Density-matrix bounds for sulfur dioxide (SO₂) as O1–S–O2 bends, (12e, 9o)

The model geometry is C2v, with these bond lengths in Å: each S–O 1.45. Angle: O1–S–O2 119°. From there the angle O1–S–O2 is set to θ = 90°, 105°, 120°, 135°, 150°, 165° and 180°. At each point H is the Coulomb Hamiltonian of 12 electrons in the 9 natural orbitals of a ¹A₁ CASSCF/cc-pVDZ solution, with 10 inner orbitals (6 a₁, 1 b₁, 3 b₂) kept full. This finite model is defined by its integrals in double precision, and its lower bounds say nothing about the continuum.

Orbitals at 120° (C2v labels; main atomic weights):
1 (b₂): σ(S–O); O 2p 75%, S 3p 24%
2 (a₁): in-plane π(S–O); O 2p 69%, S 3p 18%
3 (b₁): π(S–O); S 3p 50%, O 2p 49%
4 (a₁): in-plane π*(S–O); O 2p 68%, S 3p 20%
5 (b₂): nonbonding; O 2p 91%
6 (a₂): nonbonding π; O 2p 98%
7 (b₁): π*(S–O); O 2p 50%, S 3p 48%
8 (a₁): σ*(S–O); S 3p 36%, O 2p 32%
9 (b₂): σ*(S–O); S 3p 57%, O 2p 23%

E(θ) is H's lowest singlet eigenvalue, in millihartree (mEh) from −547.166 hartree. The correlation energy will mean its depth below the restricted Hartree–Fock solution of H that is reached from Φ, the closed-shell determinant of these orbitals with most weight in that state. How do the lower bounds hold up along this path, and do MP2 or coupled cluster fall below them?

Energy bounds are rounded outwards (lower ones down, upper ones up), and MP2, CCSD and CCSD(T) energies towards E. The bounds' gaps, and the percentages that follow, come from the printed numbers.

⟨H⟩ is linear in the one- and two-electron density matrices (the moments), so its minimum under conditions that every state obeys is a lower bound, here certified in interval arithmetic. The minimizing moments are called the optimum. With annihilators a, occupations n = a†a and their total N, ⟨B†B⟩ ≥ 0 for any linear combination B of monomials aa (D), a†a† (Q) or a†a (G). For aaa (T1) or a†aa (T2), the three-electron terms cancel in ⟨B†B + BB†⟩ ≥ 0. The moments are spin-invariant, and obey the sum rules ⟨X(N − 12)⟩ = ⟨XS_z⟩ = 0 for X = 1 or a†a.

Full CI gives the trial state Ψ (¹A₁), which is numerically exact, so the gaps below are the lower bounds' own slack.
θ | natural occupations | weight of Φ | correlation energy | E ≤
90° | 1.99 1.98 1.98 1.97 1.97 1.90 0.12 0.05 0.03 | 0.90 | 146 | −82.081
105° | 1.99 1.99 1.98 1.97 1.97 1.92 0.11 0.04 0.04 | 0.91 | 144 | −136.715
120° | 1.99 1.99 1.98 1.98 1.97 1.92 0.10 0.05 0.03 | 0.91 | 146 | −149.872
135° | 1.99 1.98 1.98 1.98 1.96 1.93 0.10 0.06 0.03 | 0.91 | 151 | −134.862
150° | 1.99 1.98 1.97 1.97 1.95 1.93 0.10 0.08 0.03 | 0.90 | 159 | −99.195
165° | 1.99 1.97 1.97 1.96 1.93 1.92 0.12 0.10 0.03 | 0.88 | 175 | −53.003
180° | 1.99 1.97 1.97 1.93 1.92 1.92 0.13 0.13 0.03 | 0.86 | 189 | −27.122

Lower bounds, with each gap as a share of the correlation energy:
θ | DQ | DQG | DQG+T1 | DQG+T1+T2
90° | −784 (481%) | −94.24 (8.3%) | −92.48 (7.1%) | −82.883 (0.55%)
105° | −873 (511%) | −149.07 (8.6%) | −147.08 (7.2%) | −137.435 (0.50%)
120° | −919 (527%) | −162.33 (8.5%) | −160.53 (7.3%) | −150.584 (0.49%)
135° | −941 (534%) | −147.97 (8.7%) | −146.20 (7.5%) | −135.631 (0.51%)
150° | −955 (538%) | −113.62 (9.1%) | −111.62 (7.8%) | −100.104 (0.57%)
165° | −974 (526%) | −69.10 (9.2%) | −66.79 (7.9%) | −54.198 (0.68%)
180° | −981 (505%) | −43.41 (8.6%) | −41.42 (7.6%) | −28.630 (0.80%)
mean seconds | 0.2 | 0.3 | 0.7 | 5.7

Next is the DQG optimum, uncertified. An eigenvalue is the least value of a condition's mean square over B with coefficients of norm 1 (– if above −10⁻⁵).
θ | DQG gap | largest difference from Ψ's occupations | T1 eigenvalue | T2 eigenvalue | gap closed by T1
90° | 12.159 | 0.028 | −0.0040 | −0.0073 | 14%
105° | 12.355 | 0.027 | −0.0047 | −0.0077 | 16%
120° | 12.458 | 0.025 | −0.0051 | −0.0080 | 14%
135° | 13.108 | 0.025 | −0.0058 | −0.0092 | 14%
150° | 14.425 | 0.027 | −0.0065 | −0.011 | 14%
165° | 16.097 | 0.030 | −0.0081 | −0.014 | 14%
180° | 16.288 | 0.029 | −0.0077 | −0.014 | 12%

At 120°, Ψ has the leading weights |222222000⟩ 0.913, |222220200⟩ 0.022, |222211110⟩ 0.015 (digits are occupations of that point's natural orbitals, in order). The DQG optimum violates T1, for example on orbitals 1 [σ(S–O)], 2 [in-plane π(S–O)], 3 [π(S–O)], 4 [in-plane π*(S–O)], 7 [π*(S–O)] and 9 [σ*(S–O)]. Take B₁ = a₄↑a₃↑a₁↑, B₂ = a₉↑a₇↑a₂↑ and B₃ = a₉↑a₇↑a₄↑, with {B₁†, B₂} = 0 (braces are anticommutators).
rounded mean of | Ψ | DQG
{B₁†, B₁} = n₁↑n₃↑n₄↑ + (1−n₁↑)(1−n₃↑)(1−n₄↑) = 1 − n₁↑ − n₃↑ − n₄↑ + n₁↑n₃↑ + n₁↑n₄↑ + n₃↑n₄↑ | 0.9720 | 0.9673
{B₂†, B₂} = n₂↑n₇↑n₉↑ + (1−n₂↑)(1−n₇↑)(1−n₉↑) | 0.0085 | 0.0076
{B₃†, B₃} = n₄↑n₇↑n₉↑ + (1−n₄↑)(1−n₇↑)(1−n₉↑) | 0.0022 | 0.0014
{B₁†, B₃} = [n₄↑ + (1−n₄↑)]a†₁↑a†₃↑a₉↑a₇↑ = a†₁↑a†₃↑a₉↑a₇↑ | 0.0281 | 0.0252
{B₂†, B₃} = [n₇↑n₉↑ − (1−n₇↑)(1−n₉↑)]a†₂↑a₄↑ = −(1 − n₇↑ − n₉↑)a†₂↑a₄↑ | 0.0021 | 0.0035
For B = B₁ + 10B₂ − 23B₃, the last column gives ⟨B†B + BB†⟩ = 0.9673 + 100×0.0076 + 529×0.0014 − 46×0.0252 − 460×0.0035 = −0.3013, against 0.7272 in Ψ. Alone, this 3×3 block gives E ≥ −162.31, closing 0.2% of the gap.

That optimum also violates T2, for example on orbitals 2 [in-plane π(S–O)], 3 [π(S–O)], 5 [nonbonding], 7 [π*(S–O)] and 8 [σ*(S–O)]. Take B₁ = a†₃↓a₅↑a₂↑ and B₂ = a†₇↓a₈↑a₅↑.
rounded mean of | Ψ | DQG
{B₁†, B₁} = n₂↑(1−n₃↓)n₅↑ + (1−n₂↑)n₃↓(1−n₅↑) = n₃↓ − n₂↑n₃↓ + n₂↑n₅↑ − n₃↓n₅↑ | 0.0095 | 0.0118
{B₂†, B₂} = n₅↑(1−n₇↓)n₈↑ + (1−n₅↑)n₇↓(1−n₈↑) | 0.0054 | 0.0008
{B₁†, B₂} = −[n₅↑ + (1−n₅↑)]a†₂↑a†₇↓a₈↑a₃↓ = −a†₂↑a†₇↓a₈↑a₃↓ | 0.0046 | 0.0051
In the last column the cross term's size exceeds the Cauchy–Schwarz limit √(0.0118×0.0008) = 0.0031. For B = B₁ − 2B₂, ⟨B†B + BB†⟩ = 0.0118 + 4×0.0008 − 4×0.0051 = −0.0054, against 0.0127 in Ψ. Alone, this 2×2 block gains next to nothing.

At 180°, where the DQG gap is largest in mEh, Ψ has the leading weights |222222000⟩ 0.860, |222211110⟩ 0.031, |222220200⟩ 0.016. The DQG optimum violates T1, for example on orbitals 1 [σ(S–O)] and 4, 9 [σ*(S–O)]. For B = a₉↑a₄↑a₁↑, {B†, B} = n₁↑n₄↑n₉↑ + (1−n₁↑)(1−n₄↑)(1−n₉↑) = 1 − n₁↑ − n₄↑ − n₉↑ + n₁↑n₄↑ + n₁↑n₉↑ + n₄↑n₉↑ has the rounded mean 0.000 in Ψ, but −0.004 in that optimum. Alone, this inequality gives E ≥ −43.05, closing 2.2% of the gap.

That optimum also violates T2, for example on orbitals 5, 6 [nonbonding π] and 7, 8 [π*(S–O)]. Take B₁ = a†₅↓a₈↑a₆↑ and B₂ = a†₈↓a₈↑a₇↑.
rounded mean of | Ψ | DQG
{B₁†, B₁} = (1−n₅↓)n₆↑n₈↑ + n₅↓(1−n₆↑)(1−n₈↑) = n₅↓ − n₅↓n₆↑ − n₅↓n₈↑ + n₆↑n₈↑ | 0.039 | 0.056
{B₂†, B₂} = n₇↑n₈↑(1−n₈↓) + (1−n₇↑)(1−n₈↑)n₈↓ | 0.023 | 0.006
{B₁†, B₂} = [n₈↑ + (1−n₈↑)]a†₆↑a†₈↓a₇↑a₅↓ = a†₆↑a†₈↓a₇↑a₅↓ | 0.025 | 0.025
In the last column the cross term's size exceeds the Cauchy–Schwarz limit √(0.056×0.006) = 0.018. For B = B₁ − 2B₂, ⟨B†B + BB†⟩ = 0.056 + 4×0.006 − 4×0.025 = −0.020, against 0.031 in Ψ. Alone, this 2×2 block gives E ≥ −43.33, closing 0.5% of the gap.

MP2, CCSD (iterated from the CISD amplitudes) and CCSD(T) are floating-point values for the same H, on the restricted Hartree–Fock solution that Φ relaxes to. A value below a lower bound is marked with the first rung that shows it. A ? means that the printed bounds do not decide. Unmarked values lie above E.
θ | HOMO–LUMO gap (hartree) | MP2 | CCSD | CCSD(T)
90° | 0.56 | −69.9 | −71.4 | −81.973
105° | 0.59 | −128.9 | −126.3 | −137.00 ?
120° | 0.61 | −144.3 | −138.9 | −150.40 ?
135° | 0.62 | −130.4 | −122.7 | −135.54 ?
150° | 0.60 | −95.6 | −85.1 | −100.01 ?
165° | 0.54 | −52.30 | −35.7 | −54.19 ?
180° | 0.49 | −29.7 < DQG+T1+T2 | −7.0 | −28.92 < DQG+T1+T2
MP2 is below this H's exact energy at 180°, by at least −28.630 − (−29.7) = 1.07 mEh (0.57% of the correlation energy). CCSD(T) is below this H's exact energy at 180°, by at least −28.630 − (−28.92) = 0.29 mEh (0.15% of the correlation energy).

One point's lower bound and another's upper bound enclose E(180°) − E(120°), which the trial energies put at 122.75.
conditions | at least | at most | width over that
DQG | −43.41 − (−149.872) = 106.462 | −27.122 − (−162.33) = 135.208 | 23%
DQG+T1 | −41.42 − (−149.872) = 108.452 | −27.122 − (−160.53) = 133.408 | 20%
DQG+T1+T2 | −28.630 − (−149.872) = 121.242 | −27.122 − (−150.584) = 123.462 | 1.8%
DQG proves that 120° is the lowest of these points in this orbital space, whereas DQ cannot rule out 90°, 105°, 135°, 150°, 165° or 180°.